Energy bounds for the spin-½ Heisenberg chain with correlated random bonds

An infinite chain has spins Sₙ of length ½ (ħ = 1). A bond of type A adds 0.75 Sₙ·Sₙ₊₁ to H, and one of type B adds Sₙ·Sₙ₊₁. The letters form a Markov chain: A follows A with probability 1/3, and follows B with probability 1. Bound the ground-state energy per site, e.

Bounds are rounded outwards (lower ones down, upper ones up). Gaps and percentages come from the printed numbers.

A and B have frequencies 3/5 and 2/5. Share each term equally among the windows of three spins that hold it. H is the sum of the windows' operators, so e is at least the mean of their lowest levels.

bonds | frequency | operator | lowest level
AA | 1/5 | 0.375 S₁·S₂ + 0.375 S₂·S₃ | −0.375
AB | 2/5 | 0.375 S₁·S₂ + 0.5 S₂·S₃ | −(7 + 2√13)/32 ≈ −0.4441
BA | 2/5 | 0.5 S₁·S₂ + 0.375 S₂·S₃ | −(7 + 2√13)/32 ≈ −0.4441

So e ≥ −0.4303.

On five spins equal shares give −0.4158. Shares may depend on the word, if they still add up along the chain. These optimized and rounded ones do better:

bonds | frequency | operator | lowest level
AAAA | 1/45 | 0.1 S₁·S₂ + 0.25 S₂·S₃ + 0.3 S₃·S₄ + 0.1 S₄·S₅ | −0.3535
AAAB | 2/45 | 0.1 S₁·S₂ + 0.25 S₂·S₃ + 0.25 S₃·S₄ + 0.15 S₄·S₅ | −0.3533
AABA | 2/15 | 0.1 S₁·S₂ + 0.25 S₂·S₃ + 0.35 S₃·S₄ + 0.15 S₄·S₅ | −0.3998
ABAA | 2/15 | 0.15 S₁·S₂ + 0.35 S₂·S₃ + 0.25 S₃·S₄ + 0.1 S₄·S₅ | −0.3998
ABAB | 4/15 | 0.15 S₁·S₂ + 0.35 S₂·S₃ + 0.25 S₃·S₄ + 0.15 S₄·S₅ | −0.4269
BAAA | 2/45 | 0.15 S₁·S₂ + 0.25 S₂·S₃ + 0.3 S₃·S₄ + 0.1 S₄·S₅ | −0.3822
BAAB | 4/45 | 0.15 S₁·S₂ + 0.25 S₂·S₃ + 0.25 S₃·S₄ + 0.15 S₄·S₅ | −0.3743
BABA | 4/15 | 0.15 S₁·S₂ + 0.2 S₂·S₃ + 0.35 S₃·S₄ + 0.15 S₄·S₅ | −0.4123

So e ≥ −0.4043.

From above, cut the chain into blocks in symmetrized ground states, so that cut bonds average to zero. For example, open blocks have ground energies −0.563 for A, −0.750 for B, −1.212 for AAA, −1.385 for AAB, −1.286 for ABA and −1.563 for BAB. Cuts chosen from left to right, each after seeing the bonds of the longest allowed block and the next bond, give e ≤ −0.328 for blocks of up to 2 spins, −0.357 for 4, −0.367 for 6, −0.372 for 8 and −0.375 for 10.

In the optimized lower bounds below, each window may pass to the next any operator on their common spins, which can beat the shares printed above. A gap is the distance to −0.375, as a fraction of |e| ≈ 0.375.

spins | words | equal shares | gap | optimized | gap | time
3 | 3 | −0.4303 | 15% | −0.4303 | 15% | 0.07 s
4 | 5 | −0.461 | 23% | −0.430 | 15% | 0.1 s
5 | 8 | −0.4158 | 11% | −0.404 | 7.7% | 0.4 s
6 | 13 | −0.428 | 14% | −0.403 | 7.5% | 1 s
7 | 21 | −0.409 | 9.1% | −0.396 | 5.6% | 4 s

Hence −0.396 ≤ e ≤ −0.375. The lower bound comes from the optimized windows of seven spins in this table, by a separate certificate that is not printed. As an uncertified estimate, a matrix-product state on a typical sample of 1500 bonds has −0.386 per site, which suggests that roughly 52% of this gap is the upper bound's.